Local energies of the spin-3/2 Heisenberg trimerized chain

Each cell n ∈ ℤ has spins aₙ, bₙ and cₙ of length 3/2 (ħ = 1), and

H = Σₙ [aₙ·bₙ + bₙ·cₙ + 0.5 cₙ·aₙ₊₁].

Bound the ground-state energy per cell, e, by Barta's inequality with Jastrow functions.

Bounds are rounded outwards (lower ones down, upper ones and ⟨H⟩ up), but a fraction's decimal after ≈ is rounded to the nearest. Gaps come from the printed bounds.

Turning a₁, c₁, b₂, a₃, c₃, b₄, … by π about z leaves no positive off-diagonal element. The ground state is then nonnegative, so for any ψ > 0, e is an average of the local energy Hψ/ψ per cell over configurations, and at least its minimum. For spins of length s and z component m, put ψ = φ Π √binomial(2s, s + m). A step from m to m ± 1 then contributes s ∓ m in place of a square root. A pattern lists the sites in the order a₁, b₁, c₁, a₂, … and repeats. Single and double arrows are m = ±½ and ±3/2.

For φ = 1 the local energy is 5.625 on ⇑⇑⇑, 1.125 on ⇑⇑↑, −3.375 on ⇑⇑↓, −7.875 on ⇑⇑⇓, −12.375 on ⇑⇓⇑, −10.875 on ⇑⇓↑ and −16.875 on ⇑⇓⇑⇓⇑⇓, and a search of all patterns finds nothing lower than −16.875.

For φ = Πₙ u^((aᶻₙ)² + (bᶻₙ)² + (cᶻₙ)²), lowering aᶻₙ and raising bᶻₙ multiplies φ by u^(−2aᶻₙ + 2bᶻₙ + 2); lowering bᶻₙ and raising cᶻₙ, by u^(−2bᶻₙ + 2cᶻₙ + 2); lowering cᶻₙ and raising aᶻₙ₊₁, by u^(−2cᶻₙ + 2aᶻₙ₊₁ + 2) (with the values before the move).

pattern | local energy | at u = 4/3
⇑⇑⇑ | 5.625 | 5.6250
⇑⇑↑ | 1.125 | 1.1250
⇑⇑↓ | 1.125 − 4.5u⁻² | −1.4063
⇑⇑⇓ | −1.125 − 6.75u⁻⁴ | −3.2607
↑↓↑ | −4.375 − u² − u⁴ | −9.3133
⇑⇓⇑⇓⇑⇓ | −5.625 − 11.25u⁻⁴ | −9.1846
↑↓↑↓↑↓ | −5.625 − 1.25u⁴ | −9.5756

Each piece of the local energy depends on at most two consecutive spins, so a configuration is a path through overlapping words, and the lowest is a cycle. The table shows a few, including the lowest from a search of them all, the pattern ↑↓↑↓↑↓, so e ≥ −6205/648 ≈ −9.5756.

For φ = Πₙ u^((aᶻₙ)² + (cᶻₙ)²) v^(2 (aᶻₙbᶻₙ + bᶻₙcᶻₙ)) w^((bᶻₙ)²) t^(2 cᶻₙaᶻₙ₊₁), lowering aᶻₙ and raising bᶻₙ multiplies φ by u^(−2aᶻₙ + 1) v^(2aᶻₙ − 2bᶻₙ + 2cᶻₙ − 2) w^(2bᶻₙ + 1) t^(−2cᶻₙ₋₁); lowering bᶻₙ and raising cᶻₙ, by u^(2cᶻₙ + 1) v^(−2aᶻₙ + 2bᶻₙ − 2cᶻₙ − 2) w^(−2bᶻₙ + 1) t^(2aᶻₙ₊₁); lowering cᶻₙ and raising aᶻₙ₊₁, by u^(−2cᶻₙ + 2aᶻₙ₊₁ + 2) v^(−2bᶻₙ + 2bᶻₙ₊₁) t^(2cᶻₙ − 2aᶻₙ₊₁ − 2).

pattern | local energy | at u = 16/15, v = 5/6, w = 13/14, t = 9/10
⇑⇑⇑ | 5.625 | 5.6250
⇑⇑↑ | 2.625 − 1.5u²v⁻³w⁻²t³ | 0.1316
⇑⇑↓ | 1.125 − 1.5u⁻²t² − 3v⁻¹w⁻²t³ | −2.9866
⇑⇑⇓ | −1.125 − 2.25u⁻⁴t⁴ − 4.5u⁻²vw⁻²t³ | −5.0519
↑↓↑ | −0.375 − 4vt⁻¹ − u²v⁻⁵w²t − u²t⁻² | −7.6804
⇑⇓⇑⇓⇑⇓ | −5.625 − 2.25u⁻⁴v⁶t⁴ − 9u⁻²v⁷w⁻²t³ | −7.8733
↑↑↓↓↑↑↓↓↑↑↓↓ | −v⁻³w²t − 0.5(v⁻² + u²v⁻³w²t + u²t⁻²) − 2v⁻¹t⁻¹ − u²v⁻¹t⁻¹ − 0.125u⁴v²t⁻⁴ | −7.88113

With words of four spins, the search finds no cycle below the pattern ↑↑↓↓↑↑↓↓↑↑↓↓, so e ≥ −7.8812.

A matrix-product state of bond dimension 32 gives e ≤ −7.132. Each row below optimizes one factor for every product of z components of its type and of even degree. Distances count places in the order above. The factors printed above were simplified, so a row of the same type can do better. A gap is the distance to −7.132 as a fraction of |e| ≈ 7.132.

products | factors | e ≥ | gap | some lowest patterns | ⟨H⟩ in ψ | time
one site | 3 | −9.37501 | 31% | ⇑⇓⇑⇓⇑⇓, ↑↓↑↓↑↓ | −4.665 | 0.02 s
pairs, distance ≤ 1 | 6 | −7.817 | 9.6% | ⇑⇓⇑⇓⇑⇓, ⇑⇑⇓⇓↑⇑↑⇓↓, ⇑↑⇓⇓⇑⇑↓⇓↑ | −6.795 | 0.07 s
pairs, distance ≤ 2 | 9 | −7.814 | 9.6% | ⇑⇓⇑⇓⇑⇓, ⇑⇑⇓⇓⇑⇑⇓⇓⇑⇑⇓⇓, ⇑↑⇓⇓⇑↑↓⇓⇑⇑⇓↓ | −6.769 | 0.2 s
degree ≤ 4, distance ≤ 1 | 15 | −7.632 | 7.0% | ⇑↓↑⇓↑↓, ⇑⇓⇑⇓⇑⇓, ↑↓⇑↓↑⇓ | −6.711 | 0.3 s

So local energies and that state give −7.632 ≤ e ≤ −7.132. The lower bound comes from the optimized factors of the row “degree ≤ 4, distance ≤ 1”, by a separate certificate that is not printed. For comparison, locally translation-invariant density matrices on six spins give e ≥ −7.290 (0.5 s), a gap of 0.158, which is 3.2 times narrower than the 0.500 of local energies. Altogether, with those density matrices, −7.290 ≤ e ≤ −7.132.